Effective mass along ∇x from the ground state's density, in a body-centred cubic lattice with space group I4₁32

In the infinite continuum, H = −∇² + (∇²√ρ)/√ρ has ground state √ρ, where

ρ = 1 + 0.1 C₁ + 0.4 C₂ + 0.15 C₃
C₁ = sin(x + y) + sin(x − y) + cyclic
C₂ = sin 2x cos y sin z + cyclic
C₃ = cos(2x + 2y) + cos(2x − 2y) + cyclic

For small k along ∇x the lowest band is φ|k|². Bound φ = m/m*, which is also a mean-field condensate's superfluid fraction at this density. “+ cyclic” adds the two images, under x → y → z → x, of all the terms before it in its sum.

Bounds are rounded outwards (lower ones down, upper ones up). Percentages come from the printed numbers.

For periodic u, the state √ρ exp(iκ(x + u)) has energy κ²J, where J = ⟨ρ|∇(x + u)|²⟩ is a mean over the cell. The best u is exact to order κ², so φ = min J. Subdividing the cell proves 0.27 ≤ ρ ≤ 1.98, so φ ≥ 0.27. By Cauchy–Schwarz, any conserved current also gives a lower bound. A uniform one gives φ ≥ 1/⟨1/ρ⟩ ≥ 0.83, and straight streamlines (Leggett) the mean of each line's harmonic mean, φ ≥ 0.85. At fixed x, ρ averages to 1, so no u(x) improves on φ ≤ 1.

Any u has a residual r = ∇·ρ∇(x + u), and correcting it would lower J by exactly ⟨r (−∇·ρ∇)⁻¹ r⟩. Replacing ρ there by its extremes puts the minimum between J − R/0.27 and J − R/1.98, where R = ⟨r (−∇²)⁻¹ r⟩. These 28 waves are needed, with −∇²f = tf:

wave | t | mean square
f₁ = cos x cos y − sin x sin z | 2 | 1/2
f₂ = cos 2x cos y sin z | 6 | 1/8
f₃ = cos x sin 2y cos z − sin x sin y sin 2z | 6 | 1/4
f₄ = sin 2x cos 2y + sin 2x cos 2z | 8 | 1/2
f₅ = sin x cos 2y sin z + cos x cos y cos 2z | 6 | 1/4
f₆ = cos 3x cos y + sin 3x sin z | 10 | 1/2
f₇ = cos x cos 3y + sin x sin 3z | 10 | 1/2
f₈ = cos 3y sin z + cos y sin 3z | 10 | 1/2
f₉ = cos 2x sin 2y sin 2z | 12 | 1/8
f₁₀ = sin 3x cos 2y sin z − cos 3x cos y cos 2z | 14 | 1/4
f₁₁ = cos 3x sin 2y cos z + sin 3x sin y sin 2z | 14 | 1/4
f₁₂ = sin 2x sin 3y cos z + sin 2x sin y cos 3z | 14 | 1/4
f₁₃ = cos 2x cos 3y sin z − cos 2x cos y sin 3z | 14 | 1/4
f₁₄ = cos x cos 3y cos 2z − sin x cos 2y sin 3z | 14 | 1/4
f₁₅ = sin x sin 3y sin 2z + cos x sin 2y cos 3z | 14 | 1/4
f₁₆ = sin 4x | 16 | 1/2
f₁₇ = cos 3x cos 3y − sin 3x sin 3z | 18 | 1/2
f₁₈ = cos x sin 4y cos z + sin x sin y sin 4z | 18 | 1/4
f₁₉ = sin 4x cos 2y − sin 4x cos 2z | 20 | 1/2
f₂₀ = sin 2x cos 4y − sin 2x cos 4z | 20 | 1/2
f₂₁ = sin 3x sin 3y sin 2z − cos 3x sin 2y cos 3z | 22 | 1/4
f₂₂ = cos 2x cos 3y sin 3z | 22 | 1/8
f₂₃ = sin 4x cos 2y cos 2z | 24 | 1/8
f₂₄ = sin 2x cos 4y cos 2z + sin 2x cos 2y cos 4z | 24 | 1/4
f₂₅ = cos 4x cos 3y sin z + cos 4x cos y sin 3z | 26 | 1/4
f₂₆ = cos 3x sin 4y cos z − sin 3x sin y sin 4z | 26 | 1/4
f₂₇ = cos x sin 4y cos 3z − sin x sin 3y sin 4z | 26 | 1/4
f₂₈ = sin 4x cos 4y + sin 4x cos 4z | 32 | 1/2

∇x·∇C₁ = 2 f₁, ∇x·∇C₂ = 2 f₂ + f₃ and ∇x·∇C₃ = −4 f₄. So u = 0 has r = 0.2 f₁ + 0.8 f₂ + 0.4 f₃ − 0.6 f₄ and R = 0.2²×(1/2)/2 + 0.8²×(1/8)/6 + 0.4²×(1/4)/6 + 0.6²×(1/2)/8 ≈ 0.05250, giving 0.805 ≤ φ ≤ 0.974, which gains nothing from below. Next vary u in f₁, f₂, f₃ and f₄.

−∇·(C₁∇f₁) = 6 f₂ + 3 f₃ + 2 f₄
−∇·(C₂∇f₁) = (1/4) f₁ + (1/4) f₅ + (3/4) f₆ + 2 f₉ + (5/4) f₁₀ + (5/4) f₁₂
−∇·(C₃∇f₁) = −f₁ + f₆ + f₇ − 4 f₁₀ + 4 f₁₄ + 3 f₁₇
−∇·(C₁∇f₂) = (3/2) f₁ − (5/2) f₅ + (7/2) f₆ + 4 f₉ + (9/2) f₁₀
−∇·(C₂∇f₂) = (3/8) f₃ + (7/8) f₁₁ − (7/8) f₁₅ + f₁₆ + (5/4) f₁₉ + (11/8) f₂₁ − (3/2) f₂₃
−∇·(C₃∇f₂) = −f₂ + 2 f₈ − 3 f₁₃ + 5 f₂₂ + 6 f₂₅
−∇·(C₁∇f₃) = (3/2) f₁ + (5/2) f₅ − (7/2) f₇ + 8 f₉ + (9/2) f₁₂ − (9/2) f₁₄
−∇·(C₂∇f₃) = (3/4) f₂ − (3/8) f₃ + (1/2) f₄ + (7/8) f₁₁ − (7/4) f₁₃ + (7/8) f₁₅ − (5/4) f₂₀ + (11/8) f₂₁ − (11/4) f₂₂ − (3/2) f₂₄
−∇·(C₃∇f₃) = f₃ + 3 f₁₁ + 3 f₁₅ + 8 f₁₈ − 5 f₂₁ + 6 f₂₆ + 6 f₂₇
−∇·(C₁∇f₄) = 2 f₁ + 6 f₅ − 4 f₆ + 4 f₇ + 10 f₁₀ + 10 f₁₂ − 6 f₁₇
−∇·(C₂∇f₄) = f₃ + (3/2) f₈ − 2 f₁₁ + 2 f₁₅ + (5/2) f₁₈ + 3 f₂₁ − (7/2) f₂₅ − (7/2) f₂₆
−∇·(C₃∇f₄) = 4 f₄ + 8 f₁₆ + 24 f₂₃ + 12 f₂₄ + 8 f₂₈

With coefficients c₁, c₂, c₃ and c₄, J = 1 − 0.2 c₁ − 0.2 c₂ − 0.2 c₃ + 0.6 c₄ + 0.975 c₁² + 0.15 c₁c₂ + 0.15 c₁c₃ + 0.2 c₁c₄ + 0.73125 c₂² + 0.075 c₂c₃ + 1.5 c₃² + 0.2 c₃c₄ + 4.3 c₄². Near its minimum, u = 0.1 f₁ + 0.12 f₂ + 0.06 f₃ − 0.07 f₄ has J ≈ 0.9498 and
r = −0.008 f₁ + 0.02 f₂ + 0.02 f₃ − 0.03 f₄ + 0.047 f₅ − 0.115 f₆ + 0.034 f₇ + 0.006 f₈ − 0.176 f₉ + 0.026 f₁₀ − 0.146 f₁₁ − 0.007 f₁₂ + 0.096 f₁₃ − 0.033 f₁₄ + 0.05 f₁₅ + 0.036 f₁₆ − 0.087 f₁₇ − 0.002 f₁₈ − 0.06 f₁₉ + 0.03 f₂₀ + 0.03 f₂₁ − 0.024 f₂₂ + 0.324 f₂₃ + 0.162 f₂₄ − 0.206 f₂₅ − 0.152 f₂₆ − 0.054 f₂₇ + 0.084 f₂₈.
Then R ≈ 0.00382 (its largest parts being 17% from f₆, 14% from f₂₃ and 11% from f₂₅), so 0.935 ≤ φ ≤ 0.948. The best u has the symmetry of ∇x·∇ρ, and all such waves up to a cutoff give:

symmetrized waves in u | J ≤ | φ ≥ | φ ≤ | width/(1 − φ) | time
5 with t ≤ 8 | 0.950 | 0.935 | 0.948 | 24% | 0.9 ms
15 with t ≤ 14 | 0.9480 | 0.9386 | 0.9468 | 15% | 0.9 ms
38 with t ≤ 26 | 0.9458 | 0.9443 | 0.9456 | 2.4% | 2 ms
92 with t ≤ 50 | 0.94539 | 0.94511 | 0.94536 | 0.46% | 2 ms
211 with t ≤ 86 | 0.945305 | 0.945279 | 0.945302 | 0.042% | 3 ms
467 with t ≤ 146 | 0.94529678 | 0.94529592 | 0.94529667 | 0.0014% | 9 ms

So 1.05786895 ≤ m*/m ≤ 1.05786980. Second order in ρ − 1 gives 1 − 0.05250, which is provably too high, by about 4.0% of 1 − φ.

Changing the modulation gives:

ρ | second order | certified φ
1 + 0.05 C₁ + 0.2 C₂ + 0.075 C₃ | 0.9869 | [0.9868, 0.9869]
1 − 0.05 C₁ − 0.2 C₂ − 0.075 C₃ | 0.9869 | [0.9862, 0.9863]
1 + 0.4 C₂ + 0.15 C₃ | 0.9575 | [0.9555, 0.9556]
1 + 0.1 C₁ + 0.15 C₃ | 0.9675 | [0.9644, 0.9645]
1 + 0.1 C₁ + 0.4 C₂ | 0.9700 | [0.9722, 0.9723]